A Schur complement for the transverse-field Ising model on a square pyramid

The bonds ⟨ij⟩ are 1–2, 1–4, 1–5, 2–3, 2–5, 3–4, 3–5, 4–5. With Pauli matrices, H = Σ J ZᵢZⱼ − Σ h Xᵢ. Enclose the lowest eigenvalue E₀ for
  (a) J = 1 on 1–2, 1–4, 2–3, 3–4 and −1 elsewhere; h = 1 on site 5 and 4 elsewhere
  (b) J = 1; h = 2 on site 5 and 3 elsewhere

Bounds, including intermediate ones, are rounded outwards (lower ones down, upper ones up). Percentages come from the rounded numbers as printed.

(a) No off-diagonal element is positive, so by Perron–Frobenius some ground state is nonnegative and has every symmetry. Up to the site permutations (1 2 3 4) and (1 3), and flipping all spins, the amplitudes (with their weights) are ψ₁ on ↑↑↑↑↑ (2), ψ₂ on ↓↑↑↑↑ (8), ψ₃ on ↑↑↑↑↓ (2), ψ₄ on ↓↓↑↑↑ (8), ψ₅ on ↓↑↓↑↑ (4), ψ₆ on ↓↑↑↑↓ (8). The weight w counts the configurations that share an amplitude. H is symmetric for the squared norm Σ wψ², and ⟨H⟩ = Σ wψ(Hψ)/Σ wψ². On the amplitudes, H acts as
  (Hψ)₁ = −16ψ₂ − ψ₃
  (Hψ)₂ = −4ψ₁ − 2ψ₂ − 8ψ₄ − 4ψ₅ − ψ₆
  (Hψ)₃ = −ψ₁ + 8ψ₃ − 16ψ₆
  (Hψ)₄ = −8ψ₂ − ψ₄ − 8ψ₆
  (Hψ)₅ = −8ψ₂ − 5ψ₅ − 8ψ₆
  (Hψ)₆ = −ψ₂ − 4ψ₃ − 8ψ₄ − 4ψ₅ + 2ψ₆

Single out ψ₅, which has the lowest diagonal entry. Call its index a, and write Hₐₖ for the coefficient of ψₖ in (Hψ)ₐ. The block Q of the other amplitudes has no positive off-diagonal element. So for any positive vector u, it exceeds the diagonal matrix of the ratios dₖ = (Qu)ₖ/uₖ by a sum of squares. Eliminating those amplitudes then proves H ≥ E, if E is below every dₖ and Σₖ HₐₖHₖₐ/(dₖ − E) ≤ Hₐₐ − E. With u = (1, …, 1) the ratios are −17, −15, −9, −17, −11, and E = −18.52 passes:
  32/(−15 + 18.52) + 32/(−11 + 18.52) ≤ 13.3463 ≤ −5 + 18.52 = 13.52.

For an upper bound, ψ = (8, 8, 4, 7, 9, 6) has Hψ = (−132, −146, −72, −119, −157, −104) and ⟨H⟩ = (−2112 − 9344 − 576 − 6664 − 5652 − 4992)/(128 + 512 + 32 + 392 + 324 + 288) = −7335/419 ≤ −17.5059. Second-order perturbation theory, Hₐₐ − Σₖ HₐₖHₖₐ/(Hₖₖ − Hₐₐ), gives −5 − 32/3 − 32/7 ≈ −20.238, provably too low.

Hence −18.52 ≤ E₀ ≤ −17.5059, a gap of 7.5% of the trial energy's depth below the best unsymmetrized configuration (at −4). Numerically (uncertified) E₀ ≈ −17.5181, so the lower bound has 99% of the slack.

(b) Now
  (Hψ)₁ = 8ψ₁ − 12ψ₂ − 2ψ₃
  (Hψ)₂ = −3ψ₁ + 2ψ₂ − 6ψ₄ − 3ψ₅ − 2ψ₆
  (Hψ)₃ = −2ψ₁ − 12ψ₆
  (Hψ)₄ = −6ψ₂ − 2ψ₄ − 6ψ₆
  (Hψ)₅ = −6ψ₂ − 6ψ₅ − 6ψ₆
  (Hψ)₆ = −2ψ₂ − 3ψ₃ − 6ψ₄ − 3ψ₅ − 2ψ₆

Single out ψ₅. With u = (1, …, 1) the ratios are −6, −9, −14, −14, −13, and E = −15.7 passes:
  18/(−9 + 15.7) + 18/(−13 + 15.7) ≤ 9.3533 ≤ −6 + 15.7 = 9.7.

For an upper bound, ψ = (4, 6, 7, 7, 10, 8) has Hψ = (−54, −88, −104, −98, −144, −121) and ⟨H⟩ = (−432 − 4224 − 1456 − 5488 − 5760 − 7744)/(32 + 288 + 98 + 392 + 400 + 512) = −4184/287 ≤ −14.5783. Second-order perturbation theory gives −6 − 9/4 − 9/2 = −12.75, provably too high.

Hence −15.7 ≤ E₀ ≤ −14.5783, a gap of 11% of the trial energy's depth below the best unsymmetrized configuration (at −4). Numerically E₀ ≈ −14.5903, so the lower bound has 99% of the slack.